Saturation field of competing exchange on the Cairo pentagonal lattice, J = (−1, 0.6)

Spins 1/2 sit on the infinite Cairo pentagonal lattice (the dual of the tiling 3².4.3.4). Its 2D cell has six sites (A1, A2, B1 to B4), and B2(0,−1) is B2 shifted by (0,−1) cells. Each cell's ten bonds form two symmetry classes:
class 1, J₁ = −1: A1–B1, A1–B2(0,−1), A1–B3, A1–B4, A2–B1(1,0), A2–B2, A2–B3, A2–B4(1,1) (making a connected net)
class 2, J₂ = 0.6: B1–B2, B3–B4(1,0) (making dimers)
H = Σ J Sᵢ·Sⱼ − h Σ Sᶻᵢ counts each bond once, with ħ = 1. Bound h*, the least h at which the fully polarized state is a ground state.

Bounds, including the single magnon's threshold, are rounded outwards (lower ones down, upper ones up). Gaps and percentages come from the printed bounds, but the figure after “at least” is the exact difference, rounded down.

Let p₁, p₂ average the singlet projector Π = 1/4 − S·S by class, and n average ν = 1/2 − Sᶻ. A cell's energy exceeds the polarized state's by 8p₁ − 1.2 p₂ + 6hn. Since 0 ≤ Πᵢⱼ ≤ νᵢ + νⱼ, and the antiferromagnetic couplings sum to 0 at A1 and 0.6 at B1, h* ≤ 0.6.

Give a magnon, or one flipped spin, the amplitudes u = 1, −1, 2, −2, 0, 0 on A1, A2, B1, B2, B3, B4, changing sign with each step along the first or second axis. A bond's Π is then (Δu)²/2, and by class Σ(Δu)² is 8 × 1² = 8 and 16. So h* ≥ (−8 + 0.6 × 16)/(2 × 10) = 2/25 = 0.08.

Each of these optimized states lies below the polarized one for h under its entry, by interval arithmetic.
state | h* ≥
two magnons over 3000 nearby relative positions, with Bloch phases (0°, 0°) per cell | 0.087
two 12-site clusters, repeated by (2,−2) (1,1), with n = 0.23 | 0.085
one 12-site cluster joined by three 4-site gates, repeated by (1,1) (1,−1), with n = 0.31 | 0.094
A search for compact bound states of three or four magnons found none that beats one magnon.

Spread the coefficients of 8p₁ − 1.2 p₂ + 6hn over a cluster to make an operator W, perhaps with added terms whose weights cancel over equivalent places. If W ≥ 0, then summing its symmetry copies shows that no state lies below the polarized one, so h* ≤ h. Here are six of 50 clusters tried with tuned weights, each the best trade-off of bound and simplicity in its size range, except IV, picked as a weaker contrast:
I, B1 with two of its three neighbours and two further sites: B1, A1, A2(−1,0), B4, B3(−1,0)
II, B1 with two of its three neighbours and four further sites: B1, A1, A2(−1,0), B4, B3(−1,0), A1(−1,0), A2(−1,−1)
III, a pentagon with three of its seven neighbours and one further site: A1, B1, B2, A2, B3, B4(1,0), A1(0,1), A2(−1,0), B4(0,1)
IV, A1 with its four neighbours and four further sites: A1, B1, B3, B4, B2(0,−1), B2, B1(0,−1), B3(−1,0), B4(1,0)
V, a class-2 bond with its four neighbours and six further sites: B1, B2, A1, A2, A1(0,1), A2(−1,0), B3, B4(0,1), B4, B3(−1,0), B3(0,1), B4(1,1)
VI, a class-2 bond with its four neighbours and eight further sites: B1, B2, A1, A2, A1(0,1), A2(−1,0), B3, B4(0,1), B4(1,0), B3(−1,1), B4, B3(−1,0), B3(0,1), B4(1,1)
The table has the best h at which a search by Newton's method certified each, to 0.001, with the number of free weights in brackets.
cluster | sites | equal weights | tuned weights | added pair terms | added three-site terms | gap relative to 0.094 | seconds
I | 5 | 0.456 | 0.225 (2) | 0.215 (4) | none free | 129% | 0.5
II | 7 | 0.480 | 0.217 (4) | 0.172 (14) | 0.171 (35) | 82% | 2
III | 9 | 0.545 | 0.207 (8) | 0.169 (28) | 0.166 (94) | 77% | 11
IV | 9 | 0.466 | 0.425 (1) | 0.168 (5) | 0.165 (11) | 76% | 4
V | 12 | 0.374 | 0.167 (5) | 0.156 (17) | not run | 66% | 14
VI | 14 | 0.394 | 0.164 (7) | 0.149 (27) | not run | 59% | 72

At h = 0.17, number the sites of V from 1 to 12 and share out these weights evenly:
Π, class 1, total 8: 4 over 1–3, 1–6, 2–4, 2–5; 2.4 over 3–7, 4–7, 5–8, 6–8; 1.6 over 3–9, 4–12, 5–11, 6–10
Π, class 2, total −1.2: −0.7 over 1–2; −0.5 over 9–10, 11–12
ν, A sites, total 0.34: 0.34 over 3, 4, 5, 6
ν, B sites, total 0.68: 0.6 over 1, 2; −0.4 over 7, 8; 0.48 over 9, 10, 11, 12
With 1 to 6 flipped spins, W's lowest levels are 0.0058, 0.016, 0.0059, 0.0085, 0.0022, 0.026, and no other sector of flipped spins goes below the least of them. Interval Cholesky factorization proves W ≥ 0.0021 outside the polarized state, where it vanishes, so h* ≤ 0.17. The table's 0.167 comes from a separate certificate at that h, with the weights tuned to seven decimals.

The best upper bound is the table's entry for VI with added pair terms, whose certificate isn't printed. So 0.094 ≤ h* ≤ 0.149. Cluster VI closes 89% of the distance from 0.6 to 0.094. The softest single magnon found would put the threshold at 0.080, which the state of one 12-site cluster joined by three 4-site gates proves too low by at least 0.013.